A waveguide of width 4 with one bulge

x | 0 | 3 | 4 | 10 | 14 | 16 | 19 | 21
ceiling | 4 | 4 | 6 | 4 | 2 | 1 | −2 | −2
floor | 0 | −2 | −1 | −2 | −3 | −4 | −4 | −6

Two hard walls run straight between these heights, and level beyond them. Bound the eigenvalues λₙ of −∇² below the continuum.

Bounds are rounded outwards (lower ones down, upper ones up), and all levels with the potential V are rounded down. Gaps and percentages come from the printed numbers.

The continuum's edge is π²/16 = 0.6168503. A cross-section of width w costs at least V = π²/w², so the lowest level of −f″ + Vf is a lower bound. Trial states f(x) times the local transverse ground state instead see W = V + (π²(a² + ab + b²)/3 + (a − b)²/4)/w², where a and b are the floor's and ceiling's slopes. So every level of −f″ + Wf is an upper bound (Born–Huang).

x | w | a, b | Ww²
0 to 3 | 4 to 6 | −2/3, 0 | 31π²/27 + 1/9 = 11.44
3 to 4 | 6 to 7 | 1, 2 | 10π²/3 + 1/4 = 33.15
4 to 10 | 7 to 6 | −1/6, −1/3 | 115π²/108 + 1/144 = 10.52
10 to 14 | 6 to 5 | −1/4, −1/2 | 55π²/48 + 1/64 = 11.32
14 to 16 | 5 | −1/2, −1/2 | 5π²/4 = 12.34
16 to 19 | 5 to 2 | 0, −1 | 4π²/3 + 1/4 = 13.41
19 to 21 | 2 to 4 | −1, 0 | 4π²/3 + 1/4 = 13.41

At the energy edge − κ², the solution that decays on the left starts with f′/f = κ. By Sturm, a level lies lower exactly if f has a node or ends with f′/f < −κ. In unit steps, integrate with each step's least V at κ = 0.59, and with its largest W at κ = 0.51. The integration carries unrounded values.

to x | w there | least V | f′/f | largest W | f′/f
1 | 14/3 | 0.453 | 0.491 | 0.715 | 0.570
2 | 16/3 | 0.347 | 0.384 | 0.525 | 0.474
3 | 6 | 0.274 | 0.281 | 0.402 | 0.354
4 | 7 | 0.201 | 0.165 | 0.921 | 0.640
5 | 41/6 | 0.201 | 0.082 | 0.225 | 0.301
6 | 20/3 | 0.211 | 0.022 | 0.237 | 0.134
7 | 13/2 | 0.222 | −0.025 | 0.249 | 0.019
8 | 19/3 | 0.234 | −0.062 | 0.262 | −0.077
9 | 37/6 | 0.246 | −0.091 | 0.277 | −0.173
10 | 6 | 0.260 | −0.110 | 0.292 | −0.291
11 | 23/4 | 0.274 | −0.117 | 0.343 | −0.431
12 | 11/2 | 0.299 | −0.100 | 0.374 | −0.723
13 | 21/4 | 0.326 | −0.048 | 0.411 | −2.309
14 | 5 | 0.358 | 0.041 | 0.453 | node
15 | 5 | 0.395 | 0.156 | 0.493 | –
16 | 5 | 0.395 | 0.241 | 0.493 | –
17 | 4 | 0.395 | 0.294 | 0.838 | –
18 | 3 | 0.617 | 0.480 | 1.490 | –
19 | 2 | 1.097 | 0.823 | 3.352 | –
20 | 3 | 1.097 | 0.895 | 3.352 | –
21 | 4 | 0.617 | 0.670 | 1.490 | –

The first ends above −0.59 with no node, so no level is below 0.2687. The second has a node, so λ₁ ≤ 0.3568. These and finer steps give these levels, where with V only the first is a bound:

step | levels with V | with W
1 | 0.2758, 0.3966, 0.5283 | 0.3474, 0.5259
1/4 | 0.2840, 0.4101, 0.5474 | 0.3374, 0.5066
1/32 | 0.2865, 0.4144, 0.5531 | 0.3348, 0.5013

Cutting off a lead 1.5 widths down with a Robin wall of coefficient κ leaves a tail that costs at least its threshold minus κ². So λₙ is at least the smaller of that and the cut region's n-th level, which finite elements bound by Lehmann–Goerisch. The same functions, with tails that decay at the rate κ, give upper bounds. Binding is the edge minus the upper bound.

n | κ | lower | upper | binding/edge | gap/binding
1 | 0.5509 | 0.313268 | 0.313269 | 49.2% | 0.00033%
2 | 0.3986 | 0.457874 | 0.457876 | 25.8% | 0.0013%
3 | 0.1543 | 0.593015 | 0.593018 | 3.86% | 0.013%

Neumann cuts at x = 0 and 21 leave level 4 at or above 0.7366, so exactly three levels lie below the edge. Of the binding energies of the first three, in steps of 1/32, V gives 109%, 127% and 267%, and W gives 93%, 73% and nothing.